The transverse-field Ising model on a 16-site fragment of the simple cubic lattice, at Γ = 1.5

With Pauli matrices on 16 sites, H = C − Γ Σ Xᵢ and C = Σ J ZᵢZⱼ over 21 bonds:
J = 1 on the path 2–3–…–6, 1–4, 2–7, 3–8, 3–11, 4–12, 5–9, 5–13, 6–10, 7–8, 9–10, 11–12, 11–14, 12–13, 12–15, 13–16, 14–15, 15–16
Bound the lowest energy E₀.

Bounds are rounded outwards (lower ones down, upper ones up), and the values g(b) are rounded down before they are summed. Errors come from the printed bounds.

C is least, −21, in 2 configurations, such as {2,4,6,8,9,11,13,15} down. So −21 − 16×1.5 = −45 ≤ E₀ ≤ −24, the energy with every X = 1. Give each site half of its bonds' energy, of size at most ½Σ|J|. Xᵢ anticommutes with that, so E₀ ≥ −√(1.5² + 0.5²) − 8×√(1.5² + 1²) − 3×√(1.5² + 1.5²) − 4×√(1.5² + 2²) ≥ −32.368.

No off-diagonal element is positive, so E₀ ≥ min Hψ/ψ over configurations, for any ψ > 0 (Barta). Take ψ = r^(C/2) with r = 0.747. If flipping site i raises C by 2bᵢ, then Hψ/ψ = Σ g(bᵢ) with g(b) = −b/2 − 1.5×0.747ᵇ, which is at least −2.468 at b = 4, −2.126 at 3, −1.838 at 2, −1.621 at 1, −1.5 at 0, −1.509 at −1, −1.689 at −2, −2.099 at −3, −2.818 at −4. The worst configuration at 8 of the 22 values of C:
C | configurations | down spins of the worst | Hψ/ψ
−21 | 2 | {2,4,6,8,9,11,13,15} | 4g(4) + 3g(3) + 8g(2) + g(1) ≥ −32.575
−19 | 2 | {1,2,4,6,8,9,11,13,15} | 3g(4) + 3g(3) + 9g(2) + g(−1) ≥ −31.833
−17 | 32 | {2,4,6,7,8,9,11,13,15} | 4g(4) + 3g(3) + 5g(2) + g(1) + 2g(0) + g(−2) ≥ −31.75
−7 | 3488 | {1,2,3,4,6,7,8,9,11,13,15} | 2g(4) + 2g(3) + 5g(2) + g(1) + g(0) + g(−1) + 3g(−2) + g(−4) ≥ −30.893
1 | 11,808 | {2,8,11,15} | 2g(3) + 5g(2) + 2g(0) + g(−1) + 3g(−2) + g(−3) + 2g(−4) ≥ −30.753
7 | 3488 | {1,3,7} | g(4) + 3g(2) + g(1) + g(0) + g(−1) + 5g(−2) + 2g(−3) + 2g(−4) ≥ −30.891
17 | 32 | {7} | g(2) + 2g(0) + g(−1) + 5g(−2) + 3g(−3) + 4g(−4) ≥ −32.361
21 | 2 | {} | g(−1) + 8g(−2) + 3g(−3) + 4g(−4) ≥ −32.59
The other 14 values of C give at least −32.132, so Barta's bound is E₀ ≥ −32.59.

The eigenvector certifies −28.89537 ≤ E₀ ≤ −28.89536. It has mean X ≈ 0.67, and weight ≈ 0.11 on the 2 minima of C. Optimized Barta and Rayleigh bounds, with sizes counted after symmetry, and errors from that upper end relative to the 4.89536 that it gains below −24:
  log ψ ∝ C (1 parameter): −32.564 (75%) and −28.211 (14%)
  a weight per bond (10 parameters): −32.103 (66%) and −28.263 (13%)
  + ZᵢZⱼ at distance 2 (25 parameters, 0.5 s): −30.029 (23%) and −28.703 (3.9%)
  + all ZᵢZⱼ (52 parameters, 0.9 s): −29.552 (13%) and −28.815 (1.6%)
  + any function of each bᵢ (60 parameters, 3 s): −29.318 (8.6%) and −28.850 (0.93%)
Minimizing ⟨H⟩ subject only to ⟨O†O⟩ ≥ 0 needs no enumeration. It gives −29.513 (13%; 165 moments) with O spanned by 1 and single Paulis, −29.513 (13%; 326 moments) with bond ZZ too and −29.009 (2.3%; 1903 moments, 3 s) with all bond strings.

The two simple lower bounds at other fields, each retuned:
Γ | anticommutation ≥ | r | Barta ≥ | E₀ ≤
0.25 | −21.43 | 0.46 | −21.66 | −21.21
1 | −26.79 | 0.675 | −27.08 | −24.48
3 | −52.83 | 0.8521 | −52.89 | −49.86
10 | −161.54 | 0.9514 | −161.56 | −160.52